Anisotropic two-photon Rabi model: sixth level of a sector

A doublet (σz = ±1, σ₊ = σ₋† = |↑⟩⟨↓|) couples to an untruncated oscillator a. In units of a's quantum,
H = a†a + 1.5σz + 0.6(a²σ₊ + a†²σ₋) + 0.1(a†²σ₊ + a²σ₋).
Enclose the sixth-lowest eigenvalue E among the states that H connects to |0,↓⟩ (no quanta).

Bounds are rounded outwards (lower ones down, upper ones up). Gaps come from the printed numbers.

a²σ₊ annihilates |0,↓⟩, and a†²σ₊ and a†²σ₋ alternately generate |0,↓⟩, |2,↑⟩, |4,↓⟩, |6,↑⟩, |8,↓⟩, …. In this chain d(n) = ⟨n|H|n⟩ and β(n) = ⟨n−1|H|n⟩², counting sites from 0.
|4j,↓⟩: d(2j) = 4j − 1.5, β(2j) = 0.36(4j)(4j−1).
|4j+2,↑⟩: d(2j+1) = (4j+2) + 1.5 = 4j + 3.5, β(2j+1) = 0.01(4j+2)(4j+1).
Thus d = −1.5, 3.5, 2.5, 7.5, 6.5, 11.5, 10.5, 15.5, … and β = 0, 0.02, 4.32, 0.3, 20.16, 0.9, 47.52, 1.82, ….

For any weight q > 0, a link can lower the energy by at most qψ(n)² + (β/q)ψ(n−1)², by a completed square. So H ≥ diag R, with R(n) = d(n) − q(n) − β(n+1)/q(n+1) and q(0) = 0. For the tail, q(2j) = 0.64(4j) and q(2j+1) = 0.2(4j+2) give
R(2j) = 4j − 1.5 − 0.64(4j) − 0.05(4j+1) = 1.24j − 1.55,
R(2j+1) = 4j + 3.5 − 0.2(4j+2) − 0.5625(4j+3) = 0.95j + 1.4125.
Beyond site 16, R(n) ≥ R(17) = 9.0125 ≥ x = 5.431, so there the pivots of H − x, eliminated inwards by p(n) = d(n) − x − β(n+1)/p(n+1), are at least q(n). From q(17) = 6.8, rounding down:
p(16): 25.069 − 11.22/6.8 → 23.419
p(15): 26.069 − 357.12/23.419 → 10.819
p(14): 21.069 − 8.7/10.819 → 20.264
p(13): 22.069 − 272.16/20.264 → 8.638
p(12): 17.069 − 6.5/8.638 → 16.316
p(11): 18.069 − 198.72/16.316 → 5.889
p(10): 13.069 − 4.62/5.889 → 12.284
p(9): 14.069 − 136.8/12.284 → 2.932
p(8): 9.069 − 3.06/2.932 → 8.025
p(7): 10.069 − 86.4/8.025 → −0.698
p(6): 5.069 + 1.82/0.698 → 7.676
p(5): 6.069 − 47.52/7.676 → −0.122
p(4): 1.069 + 0.9/0.122 → 8.446
p(3): 2.069 − 20.16/8.446 → −0.318
p(2): −2.931 + 0.3/0.318 → −1.988
p(1): −1.931 + 4.32/1.988 → 0.242
p(0): −6.931 − 0.02/0.242 → −7.014
With five negative pivots, Sylvester's law of inertia allows at most five levels below x, so E ≥ 5.431.

Cutting the chain after site 16 can only raise each level (Ritz). At x = 5.433, rounding up:
p(16): 25.067 → 25.067
p(15): 26.067 − 357.12/25.067 → 11.821
p(14): 21.067 − 8.7/11.821 → 20.332
p(13): 22.067 − 272.16/20.332 → 8.682
p(12): 17.067 − 6.5/8.682 → 16.319
p(11): 18.067 − 198.72/16.319 → 5.89
p(10): 13.067 − 4.62/5.89 → 12.283
p(9): 14.067 − 136.8/12.283 → 2.93
p(8): 9.067 − 3.06/2.93 → 8.023
p(7): 10.067 − 86.4/8.023 → −0.702
p(6): 5.067 + 1.82/0.702 → 7.66
p(5): 6.067 − 47.52/7.66 → −0.136
p(4): 1.067 + 0.9/0.136 → 7.685
p(3): 2.067 − 20.16/7.685 → −0.556
p(2): −2.933 + 0.3/0.556 → −2.393
p(1): −1.933 + 4.32/2.393 → −0.127
p(0): −6.933 + 0.02/0.127 → −6.775
Six are negative, so E < 5.433.

Likewise, with more digits and enough sites to converge, for levels 1 to 7:
level | uncoupled | lower | upper
1 | −1.5 | −1.5052 | −1.5051
2 | 2.5 | 0.8043 | 0.8044
3 | 3.5 | 2.3532 | 2.3533
4 | 6.5 | 3.8914 | 3.8915
5 | 7.5 | 5.1482 | 5.1483
6 | 10.5 | 5.4320 | 5.4321
7 | 11.5 | 6.9651 | 6.9652
Levels 5 and 6 stay at least 0.283 apart.

Levels 5 to 7 have the mean spacing D ≈ 0.908. Each row is a separate certificate, whose pivots keep more digits than the worked ones.
last site kept | lower (pivots) | upper (chain cut there) | gap/D | time
5 | 2.1 (tail) | 12.2 | 11 | 3 ms
7 | 3.41 (tail) | 11.53 | 8.9 | 3 ms
10 | 5.40 | 5.51 | 0.12 | 4 ms
13 | 5.4298 | 5.4366 | 0.0075 | 3 ms
16 | 5.432031 | 5.432074 | 4.7e-5 | 5 ms
20 | 5.432054501 | 5.432054549 | 5.3e-8 | 5 ms
(tail): set by the least R further out.

The uncertified eigenvector's largest weights are 33% on |16,↓⟩, 25% on |14,↑⟩ and 12% on |18,↑⟩, with ⟨a†a⟩ ≈ 15.4 and ⟨σz⟩ ≈ −0.050.